Weighted clusters for the spin-1/2 Heisenberg model in a field on the NbO net, h = 3

Spins 1/2 sit on the infinite NbO net (a cubic net of square-planar sites). Its 3D cell has three sites (A1 to A3), and A2(−1,−1,0) is A2 shifted by (−1,−1,0) cells. Each cell's six bonds are equivalent, with J = 1: A1–A2, A1–A2(−1,−1,0), A1–A3(−1,0,0), A1–A3(0,0,1), A2–A3, A2–A3(0,1,1).
H = Σ J Sᵢ·Sⱼ − h Σ Sᶻᵢ counts each bond once, with h = 3 and ħ = 1. Bound the ground-state energy per site, e.

Bounds are rounded outwards (lower ones down, upper ones up), and a tiny safety margin can shift even round values. Unless stated otherwise, gaps and percentages come from the printed numbers.

Let c be the mean of ⟨S·S⟩ over the bonds and m that of ⟨Sᶻ⟩ over the sites. Then e = 2c − 3m. Let each bond take the field 0.75 |J| from each end. One bond splits by its total Sᶻ, with levels −0.75, 0.25, −0.5, 1. Term by term, e ≥ −2 × 0.75 = −1.5000.

Any state bounds e from above. These repeat a unit along the given cell vectors, perhaps with commuting or disjoint gates on top, so that interval arithmetic can evaluate them on the infinite lattice.
optimized unit | repeated by | e ≤
six unentangled spins | (1,1,0) (1,0,1) (0,1,1) | −1.0625 + 10⁻⁶
six spins with 12 commuting gates exp(−iθSᶻSᶻ), one a bond, in local axes | (1,1,0) (1,0,1) (0,1,1) | −1.0899
one 12-site cluster | (1,1,2) (1,−1,0) (0,1,−1) | −1.0797
one 12-site cluster joined by three 4-site gates | (1,2,1) (1,0,1) (1,0,−1) | −1.0925

For Anderson's cluster bound, spread one cell's total couplings, 6 for c and −9 for m, over the matching terms in a cluster, to make an operator W. Averaged over its symmetry copies, ⟨W⟩ = 3e in the ground state, so e ≥ λ/3 for its lowest eigenvalue λ. The weights can be tuned, and other terms added with weights that cancel over equivalent places, since neither changes that average. These are six of 35 clusters tried with tuned weights, each the best trade-off of bound and simplicity in its size range, except IV, picked as a weaker contrast:
I, A1 with its four neighbours: A1, A2, A3(−1,0,0), A3(0,0,1), A2(−1,−1,0)
II, A1 with its four neighbours and two further sites: A1, A2(−1,−1,0), A2, A3(−1,0,0), A3(0,0,1), A3(−1,−1,0), A3(−1,0,1)
III, a bond with its six neighbours: A1, A2, A1(1,1,0), A2(−1,−1,0), A3, A3(−1,0,0), A3(0,0,1), A3(0,1,1)
IV, A1 with its four neighbours and four further sites: A1, A2, A3(−1,0,0), A3(0,0,1), A2(−1,−1,0), A1(1,1,0), A1(−1,−1,0), A1(1,0,1), A1(−1,0,−1)
V, a bond with its six neighbours and four further sites: A1, A2, A1(1,1,0), A2(−1,−1,0), A3, A3(−1,0,0), A3(0,0,1), A3(0,1,1), A3(0,1,0), A3(−1,−1,0), A3(−1,0,1), A3(1,1,1)
VI, A1 with its four neighbours and nine further sites: A1, A2(−1,−1,0), A2, A3(−1,0,0), A3(0,0,1), A1(−1,−1,0), A3(−1,−1,0), A3(−1,0,1), A2(−1,0,0), A2(0,−1,0), A2(0,0,1), A2(−1,−1,−1), A3, A3(0,1,1)

The table has certified lower bounds on e, with the number of free weights in brackets. The gap is from a row's best bound to the best trial state's energy, relative to that energy's magnitude, 1.0925.
cluster | sites | bonds | equal weights | tuned weights | added pair terms | added three-site terms | gap | seconds
I | 5 | 4 | −1.6501 | −1.2001 (1) | none free | none free | 9.8% | 0.1
II | 7 | 6 | −1.4484 | −1.1575 (7) | −1.1481 (21) | −1.1472 (54) | 5.0% | 1
III | 8 | 7 | −1.4662 | −1.1476 (4) | −1.1354 (12) | −1.1350 (28) | 3.9% | 2
IV | 9 | 8 | −1.3296 | −1.1542 (3) | −1.1476 (7) | −1.1476 (15) | 5.0% | 1
V | 12 | 11 | −1.3957 | −1.1369 (6) | −1.1242 (24) | −1.1231 (95) | 2.8% | 19
VI | 14 | 13 | −1.4220 | −1.1333 (13) | −1.1202 (69) | not run | 2.5% | 57
On VI, tuned weights close 88% of the gap from −1.4220 and added pair terms 4.0%. The 8 sites of III beat the 9 of IV by 0.0126.

Number the sites of V from 1 to 12. Each row's terms share its weight evenly.
for | terms | equal weight | mean in a ground state of that W | tuned weight
c | 1–2 | 6/11 | −0.252 | 1.42
c | 1–4, 2–3 | 12/11 | −0.554 | 1.7
c | 1–6, 1–7, 2–5, 2–8 | 24/11 | −0.112 | 1.98
c | 3–9, 3–12, 4–10, 4–11 | 24/11 | −0.092 | 0.9
m | 1, 2 | −1.5 | 0.042 | −5.19
m | 3, 4 | −1.5 | 0.094 | −1.96
m | 5, 6, 7, 8 | −3 | 0.468 | −1.25
m | 9, 10, 11, 12 | −3 | 0.463 | −0.6
Equal weights let m be 0.042 on site 1 but 0.468 on the equivalent site 5. Tuning gives these two terms the weights −2.6 and −0.31, and both means become 0.293 in a mixture of the tuned W's lowest states. For total Sᶻ = 1, 2, 3, 4, 5, W's lowest levels are −3.3013, −3.3704, −3.4108, −3.4101, −3.3430, and no other sector goes below the least of them. With these rounded weights, interval Cholesky factorization proves W ≥ −3.4108, so e ≥ −1.1370. The table's −1.1369 comes from a separate certificate, with the weights tuned to seven decimals.

That optimum still tells apart operators that the lattice makes equivalent. Added terms equalize the sets (a), (b) and (c) in turn, each the best of up to four tried, using five of the 18 further free weights.
set | added terms | mean just before its turn | weight
(a) | SˣSˣ + SʸSʸ on 1–3, 2–4 | 0.141 | −0.704
(a) | SˣSˣ + SʸSʸ on 5–8, 6–7 | 0.191 | 0.446
(a) | SˣSˣ + SʸSʸ on 9–12, 10–11 | 0.196 | 0.258
(b) | SˣSˣ + SʸSʸ on 1–5, 1–8, 2–6, 2–7 | 0.154 | −0.163
(b) | SˣSˣ + SʸSʸ on 1–10, 1–11, 2–9, 2–12 | 0.147 | −0.694
(b) | SˣSˣ + SʸSʸ on 3–5, 3–8, 4–6, 4–7 | 0.165 | 0.857
(c) | SˣSˣ + SʸSʸ on 1–9, 1–12, 2–10, 2–11 | −0.144 | 0.259
(c) | SˣSˣ + SʸSʸ on 3–6, 3–7, 4–5, 4–8 | −0.157 | −0.259
The eight earlier weights are now 1.232, 1.39, 2.884, 0.494, −5.975, −1.237, −1.399, −0.389. With this rounding, W ≥ −3.3744, so e ≥ −1.1248, a gain of 0.0122. With unrounded weights, the three steps bring 67%, 29% and 4% of the gain. The table's −1.1242 comes from a separate certificate, with all 24 free weights tuned to seven decimals.

The best lower bound is the table's entry for VI with added pair terms, whose certificate isn't printed. So −1.1202 ≤ e ≤ −1.0925, which is 0.0300 to 0.0577 below the unentangled state's −1.0625. Diagonalizing 12 sites with periods (1,1,2) (1,−1,0) (0,1,−1) gives an uncertified −1.1241, which the lower bound rules out for the infinite lattice.
uncertified mean | optimum of cluster VI | best trial state | difference × coefficient in e
c | −0.1000 | −0.0582 | 0.0836
m | 0.3067 | 0.3254 | −0.0561
The last column adds up to 0.0275, which differs from cluster VI's gap of 0.0277 owing to rounding.

Retuning cluster V, without added terms, at other values of h gives these bounds, beside its uncertified means:
h | e ≥ | c | m
0 | −0.7355 | −0.37 | 0.00
1 | −0.7726 | −0.34 | 0.08
2 | −0.9030 | −0.28 | 0.18
4 | −1.5001 | 0.16 | 0.46
5 | −2.0001 | 0.25 | 0.50
7 | −3.0001 | 0.25 | 0.50
Used as a trial state at another h, the original ground state has energy e + (−m)(h − 3), which can't be below that row's bound. Since e ≤ −1.0925, h = 4 gives m ≤ (−1.5001 + 1.0925)/(−1) ≤ 0.408 and h = 2 gives m ≥ (−0.9030 + 1.0925)/1 ≥ 0.189.